The dipole moment μ_y of 3-borylthiophene from density matrices under an energy cap

3-Borylthiophene, C₄H₅BS, is the planar ring S–CH–C(BH₂)–CH–CH, numbered 1 to 5 in that order, with B6 on C3. The ring atoms lie on a circle in the yz plane, with z pointing from its centre to S1 and numbers increasing from +z towards +y, and outside bonds are radial (120° angles within substituents). It has S1–C2 = 1.70, C2–C3 = 1.40, C3–C4 = 1.44, C4–C5 = 1.38, C5–S1 = 1.72, C3–B6 = 1.54, C–H = 1.09 and B–H = 1.19 Å. Ĥ is the Coulomb Hamiltonian of 6 π electrons (44 more are frozen) in 6 orbitals: π₁² π₂² π₃² of Hartree–Fock (RHF) in cc-pVDZ, and the 3 virtual π combinations closest to the STO-3G space. Its rounded integrals define a finite-basis problem, not the continuum one. Energies are in mEh, with totals counted from E(RHF) = −576.570 Eh. The Fock levels are π₁ −527 (33% on S1), π₂ −349 (50% on S1), π₃ −336 (38% on C5), π₄ 162 (48% on B6), π₅ 245 (35% on C5) and π₆ 402 (41% on C3). Percentages are uncertified weights of orbitals on atoms and, below, of vectors in excitations i → a of the RHF determinant (only the largest are listed).

ψ is the lowest of 175 ¹A′ states (in Cs), and A is the dipole moment μ_y, Σqy over all charges q, about the centre of nuclear charge (in D). Operators are projected on these states. Enclose ⟨A⟩ in ψ by semidefinite programs over the 372 elements of the one- and two-electron density matrices, given the electron number N, the spin S and an upper bound U on the energy. Bounds are rounded outwards. Widths are taken from the printed bounds; other table entries, intermediate steps and diagnostics use unrounded values.

The one-electron matrix of A has the rounded eigenvalues −6.58, −5.16, −2.5, 0.95, 4.51, 7.14, and the frozen electrons add −5.92. Filling the unrounded ones from either end with 3 pairs gives A₋ = −34.4 ≤ A ≤ A₊ = 19.3. Shell by shell, RHF gives −5.925 (frozen electrons) + 2×0.889 (π₁) + 2×0.472 (π₂) + 2×1.318 (π₃) ≈ −0.57. Every state has ⟨O†O⟩ ≥ 0 for O ~ aa (D), a†a† (Q) and a†a (G), and ⟨O†O + OO†⟩ ≥ 0 for aaa (T1) and a†aa (T2). For O ~ a†a that keep its spin and spatial symmetry, the eigenstate ψ also obeys 15 Brillouin equations ⟨[Ĥ, O]⟩ = 0 (B) and, being the lowest, stability, ⟨[O†, [Ĥ, O]]⟩ ≥ 0 (St). So ⟨A⟩ lies between the extremes of A over all density matrices that pass these tests and have ⟨Ĥ⟩ ≤ U; no gap is needed. With U = −45.15, from full CI, verified dual solutions give these intervals, whose widths are in units of 0.0784, the distance from RHF's −0.5684 to the uncertified true −0.6468:
conditions | largest block | seconds | energy ≥ | ⟨A⟩ | width
D and occupations ≤ 2 | 21 | 0.38 | −936 | [−20.6, 15.5] | 460
DQ | 21 | 0.42 | −95 | [−4.9, 2.5] | 94
DQG | 36 | 1.1 | −48.7 | [−1.7, 0.2] | 24
DQG + B | 36 | 1.0 | −48.7 | [−1.05, −0.42] | 8.0
DQG + T1 + T2 | 216 | 22 | −45.199 | [−0.76, −0.54] | 2.8
DQG + T1 + T2 + B | 216 | 21 | −45.199 | [−0.677, −0.620] | 0.73

B removes 67% of the DQG width. It cannot raise the energy bound, since the relaxed set is closed under orbital rotations. T1 and T2 take the distance from that bound to U from 3.55 to 0.049, for which a square-root law predicts a width of 1.9×√(0.049/3.55) ≈ 0.22; it is 0.22. Keeping occupations between 0 and 2, DQG + B gives [−1.7, −0.3] without D, [−1.5, 0.0] without Q and [−3.6, 0.4] without G.

On states of this N and S, with the squares O†O sorted by O's spin, the DQG certificates read, with rounded multipliers, A + 1.7 ⪰ 0.134(U − Ĥ) + squares, whose mean in ψ includes 39% from singlet G, 23% from singlet Q and 16% from triplet G; and 0.2 − A ⪰ 0.127(U − Ĥ) + squares, whose mean in ψ includes 42% from singlet G, 26% from singlet Q and 13% from triplet G. DQG's extreme one-electron density matrices (uncertified) differ most in:
element | of A | at the minimum | in ψ | at the maximum
π₃–π₅ | 2.65 | −0.077 | −0.009 | 0.062
π₂–π₄ | 1.39 | −0.067 | 0.011 | 0.055
π₂–π₅ | 1.3 | −0.049 | −0.011 | 0.037
π₃–π₄ | 1.66 | −0.046 | −0.006 | 0.035
The minimum has |⟨[Ĥ, O]⟩| = 71 for the rotation of π₃ into π₅, and a violated doublet T2 condition, led by a†(π₄) a(π₅) a(π₃). The maximum has |⟨[Ĥ, O]⟩| = 80 for the rotation of π₃ into π₅, and a violated doublet T2 condition, led by a†(π₃) a(π₅) a(π₂).

Looser caps give these intervals, beside the extremes over genuine states under the same cap:
cap U | all ¹A′ states (uncertified) | DQG | DQG + B | DQG + B + St
none | – | [A₋, 19.3] | [−33.2, 15.3] | [−17.8, 7.0]
0 (RHF) | [−4.1, 2.6] | [−4.4, 2.7] | [−2.5, 0.5] | [−2.5, 0.5]
−43.8 (CISD) | [−1.2, −0.1] | [−1.9, 0.4] | [−1.12, −0.38] | [−1.12, −0.38]
−45.15 (full CI) | [−0.693, −0.600] | [−1.7, 0.2] | [−1.05, −0.42] | [−1.05, −0.42]

Under the RHF and CISD caps, DQG + B gives a narrower interval than perfect knowledge of which density matrices belong to states would. With no cap, B and St leave 46% of DQG's interval, and B alone 90%. The RHF value, −0.5684, is first excluded by DQG + T1 + T2 + B, and that proves that correlation in this space lowers ⟨A⟩ by 0.051 to 0.109 D. ⟨A⟩ is negative, as DQG + B is the first to prove.